Quantum Max Cut on a square trapezohedron

On 10 qubits, hᵢⱼ = (1 − SWAPᵢⱼ)/2 projects on a singlet. Bound the top eigenvalue λ of Σ hᵢⱼ over the 16 edges 1–2, 1–8, 1–9, 2–3, 2–10, 3–4, 3–9, 4–5, 4–10, 5–6, 5–9, 6–7, 6–10, 7–8, 7–9, 8–10.

Bounds are rounded outwards (lower ones down, upper ones up). Percentages come from the printed bounds, and the share of λ that the cut achieves is rounded down.

Any state's score bounds λ from below. A maximum cut, {1,3,5,7,10} | {2,4,6,8,9}, takes every edge, and scores 16/2 as a product state. Singlets on the matching 1–8, 2–10, 3–9, 4–5, 6–7 leave 1/4 on the other edges, and score 5 + 11/4 = 7.75.

From above, a star of d edges has Σh ≤ (d+1)/2, so the positive parts of 2⟨h⟩ − 1 form a fractional matching. Its dual, yᵢ + yⱼ ≥ 1 with y = 1 on {1,3,5,7,10} (0 elsewhere), gives λ ≤ (16 + 5)/2 = 10.5.

Squares of Hermitian operators are nonnegative, and expand by h² = h and {hᵢⱼ, hᵢₖ} = (hᵢⱼ + hᵢₖ − hⱼₖ)/2. Images are under the 16 symmetries generated by (2 8)(3 7)(4 6) and (1 2 3 4 5 6 7 8)(9 10).
  (2 − (h₁,₂ + h₁,₈ + h₁,₉))² = 4 − 2(h₁,₂ + h₁,₈ + h₁,₉) − 0.5(h₂,₈ + h₂,₉ + h₈,₉), weight 5, 8 images
  (5 − 2(h₁,₉ + h₃,₉ + h₅,₉ + h₇,₉))² = 25 − 10(h₁,₉ + h₃,₉ + h₅,₉ + h₇,₉) − 2(h₁,₃ + h₁,₅ + h₁,₇ + h₃,₅ + h₃,₇ + h₅,₇), weight 1, 2 images
The weighted sum is ≥ 0, with constant 8×5×4 + 2×25 = 210. Dropping non-edges, each coefficient of −h should reach 20:
  8 edges like 1–2: 2×5×2 = 20
  8 edges like 1–9: 5×2 + 10 = 20
So λ ≤ 210/20 = 10.5.

Diagonalization certifies 10.15449 ≤ λ ≤ 10.15450. Measured from the lower end, the stars are 3.4% off and these squares 3.4%. At level k of a hierarchy, a semidefinite program finds the best sum of squares of degree-k polynomials in Paulis or swaps:
  Pauli level 1 (7 moments): λ ≤ 16.0001, 58% off
  swap level 1 (63 moments): λ ≤ 10.2387, 0.83% off
  Pauli level 2 (63 moments, 0.1 s): λ ≤ 10.1898, 0.35% off
  swap level 1 plus products of two edges (230 moments, 0.3 s): λ ≤ 10.15450, <0.001% off

Uncertified ⟨h⟩ at swap level 1 (in brackets, the top eigenstate), for one edge of each symmetry class: 0.67 (0.66) on 1–2, 0.61 (0.61) on 1–9.

Total spin 5 scores 0. For each lower total spin S, the top eigenvalue, and its bound from swap level 1 with ⟨hS²⟩ = S(S+1)⟨h⟩ imposed:
  S = 4, irrep [9,1], dimension 10 − 1 = 9: x/2 ≈ 3.281, where x² − 9x + 16 = 0; bound 3.281
  S = 3, irrep [8,2], dimension 45 − 10 = 35: 6.061; bound 6.196
  S = 2, irrep [7,3], dimension 120 − 45 = 75: 8.077; bound 8.257
  S = 1, irrep [6,4], dimension 210 − 120 = 90: 9.452; bound 9.585
  S = 0, irrep [5,5], dimension 252 − 210 = 42: 10.154; bound 10.239
Only S = 0 has a bound reaching λ.

By the printed squares alone, the cut achieves 8/10.5 ≥ 76.1% of λ.